Heat-bath dynamics of a lattice gas with excluded distances

Each site of an infinite chain is empty (0) or holds a particle (1). There may be no pair of particles at distance 3. A configuration's weight has a factor 1/3 for each particle, 1/2 for each pair of particles at distance 1 and 1/2 for each pair of particles at distance 2. At rate 1 each site is redrawn given all the others. Bound the generator's gap Δ in equilibrium.

All bounds are rounded outwards (lower ones down, upper ones up). The percentage width comes from the printed bounds, as does the percentage after “at least”, which is rounded down.

Minus the generator is H = Σhᵢ, with projectors hᵢ = 1 − (conditional average over site i). In each context, with a dot for that site, the odds of 0:1 are
3:1 in 000·000
6:1 in 000·010 000·100 001·000 010·000
12:1 in 000·110 001·100 010·010 011·000
Elsewhere its value is forced.
The moves connect all fillings of 4 or more sites, so only constants are invariant.

Path coupling gives Δ ≥ κ if a one-site difference between two copies always heals faster, by κ, than it spreads. It spreads to a neighbour at the difference of that neighbour's two flip rates. The worst contexts, one for each net rate:
context | healing rate | spreading rates at offsets −3,−2,−1,1,2,3 | net
000000·100000 | 1 | 1/4, 0, 6/91, 3/28, 6/91, 1/7 | 67/182
000000·000100 | 1 | 1/4, 3/28, 3/28, 0, 6/91, 1/7 | 17/52
000000·000001 | 1 | 1/4, 3/28, 3/28, 3/28, 3/28, 0 | 9/28
000000·000010 | 1 | 1/4, 3/28, 3/28, 3/28, 0, 1/7 | 2/7
000000·000000 | 1 | 1/4, 3/28, 3/28, 3/28, 3/28, 1/4 | 1/14
So Δ ≥ 1/14.

H² is H plus anticommutators, and only nearby ones can be negative. They obey {hᵢ,hⱼ} ≥ −c(hᵢ + hⱼ), with c the largest canonical correlation below 1 between the two sites, given the rest. The leading cases at each distance, one for each nonzero value:
context | joint weights | c²
000··000 | [[18,6], [6,1]] | 18²/(24·7·24·7) = 9/784
000··100 | [[72,12], [12,1]] | 72²/(84·13·84·13) = 36/8281
000·0·000 | [[18,6], [6,1]] | 18²/(24·7·24·7) = 9/784
000·0·010 | [[36,6], [12,1]] | 36²/(42·13·48·7) = 9/1274
000·1·000 | [[72,12], [12,1]] | 72²/(84·13·84·13) = 36/8281
000·00·000 | [[3,1], [1,0]] | 1²/(4·1·4·1) = 1/16
000·00·010 | [[6,1], [2,0]] | 2²/(7·2·8·1) = 1/28
000·00·110 | [[12,1], [4,0]] | 4²/(13·4·16·1) = 1/52
000·01·000 | [[6,1], [1,0]] | 1²/(7·1·7·1) = 1/49
000·01·100 | [[12,1], [2,0]] | 2²/(13·2·14·1) = 1/91
So c ≤ 3/28, 3/28 and 1/4 at distances 1, 2 and 3: H² ≥ (1 − 2Σc)H gives Δ ≥ 1/14.

The transfer matrix on 000, 001, 010, 011, 100, 101, 110, 111 is [[12,4,0,0,0,0,0,0], [0,0,12,2,0,0,0,0], [0,0,0,0,12,2,0,0], [0,0,0,0,0,0,12,1], [12,0,0,0,0,0,0,0], [0,0,12,0,0,0,0,0], [0,0,0,0,12,0,0,0], [0,0,0,0,0,0,12,0]]/12. From 1296x⁸ − 1296x⁷ − 216x⁶ + 216x⁵ − 432x⁴ − 72x³ − 6x² + 12x + 1 = 0 its top eigenvalue is 1.228, with left vector (1, 0.2714, 0.2484, 0.03682, 0.2283, 0.03370, 0.03201, 0.002498) and right (1, 0.6849, 0.7451, 0.5763, 0.8141, 0.6067, 0.6628, 0.5396). Unrounded, these give P(0000) = 0.502239, P(0001) = 0.114653, P(0010) = 0.101563, P(0011) = 0.013090, P(0100) = 0.101563, P(0101) = 0.012613, P(0110) = 0.012259, P(0111) = 0.000832, P(1000) = 0.114653, P(1010) = 0.012613, P(1100) = 0.013090, P(1110) = 0.000832.

Upper bounds. A test function Σₓe^(ikx)uₓ gives Δ ≤ f/S, its Dirichlet form over its variance, per site. Below, [w] is 1 where the string w occurs and 0 elsewhere. For u = [0] at k = π, f sums probability × rate × |change|² over one direction of each move that contributes: (1→0)11 0.000832 × 12/13 × 1; 0(1→0)10 0.0123 × 6/7 × 1; 00(1→0)00 0.0903 × 3/4 × 1; 00(1→0)01 0.0112 × 6/7 × 1; 10(1→0)00 0.0112 × 6/7 × 1; 10(1→0)01 0.00139 × 12/13 × 1; 1(1→0)1 0.000832 × 12/13 × 1; 01(1→0)0 0.0123 × 6/7 × 1; 11(1→0) 0.000832 × 12/13 × 1. S is the Fourier sum of the covariances at all distances, and both come from unrounded values. The best few distinct bounds from each length of string, with k the best multiple of π/2 or π/3 for each u:
u | mean | covariance at distance 0, 1, … | k | S | f | Δ ≤
[0] | 0.859 | 0.121, −0.00601, −0.00649 | π | 0.16907 | 0.11160 | 0.661
[00] | 0.732 | 0.196, 0.0817, −0.0329 | π/3 | 0.418 | 0.287 | 0.687
[01] | 0.127 | 0.111, −0.0162, −0.00358 | π | 0.181 | 0.134 | 0.741
[000] | 0.617 | 0.236, 0.122, 0.0283 | π | 0.12277 | 0.091594 | 0.747
[010] | 0.114 | 0.101, −0.0130, −0.000423 | π | 0.1679 | 0.1124 | 0.670
[0010] | 0.102 | 0.0912, −0.0103, −0.0103, −0.0103 | π | 0.1216 | 0.09083 | 0.747
Optimizing u on 4, 5, 6, 7, 9 sites (4, 6, 9, 18, 50 parameters, 0.09 s) gives Δ ≤ 0.659, 0.658, 0.658, 0.655, 0.655 at k = π.

Lower bounds. Let εₘ be the least nonzero level of m consecutive terms with the worst fixed boundary. Terms more than 3 apart commute, so their products are ≥ 0, and ‖h‖ ≤ 1. Squaring the block and adding its translates, as Knabe did, then gives Δ ≥ (mεₘ − 3²)/(m − 3), which no length below makes positive. A semidefinite program also finds a γ for which H² − γH splits into positive m-term pieces and positive distant products, so Δ ≥ γ.
m | largest matrix | εₘ ≥ | that boundary | unknowns in the program | γ | seconds
4 | 12 | 0.7762 | 000…000 | 109 | 0.560 | 0.3
5 | 18 | 0.7362 | 000…000 | 341 | 0.569 | 0.5
6 | 27 | 0.7362 | 000…001 | 974 | 0.582 | 0.9
7 | 45 | 0.7280 | 000…000 | – | not run | 0.07
8 | 75 | 0.7006 | 000…000 | – | not run | 0.1
9 | 125 | 0.7006 | 000…001 | – | not run | 0.1

So 0.582 ≤ Δ ≤ 0.655, a width of 11% of the upper bound. The level ε₉ exceeds Δ by at least 6.9%.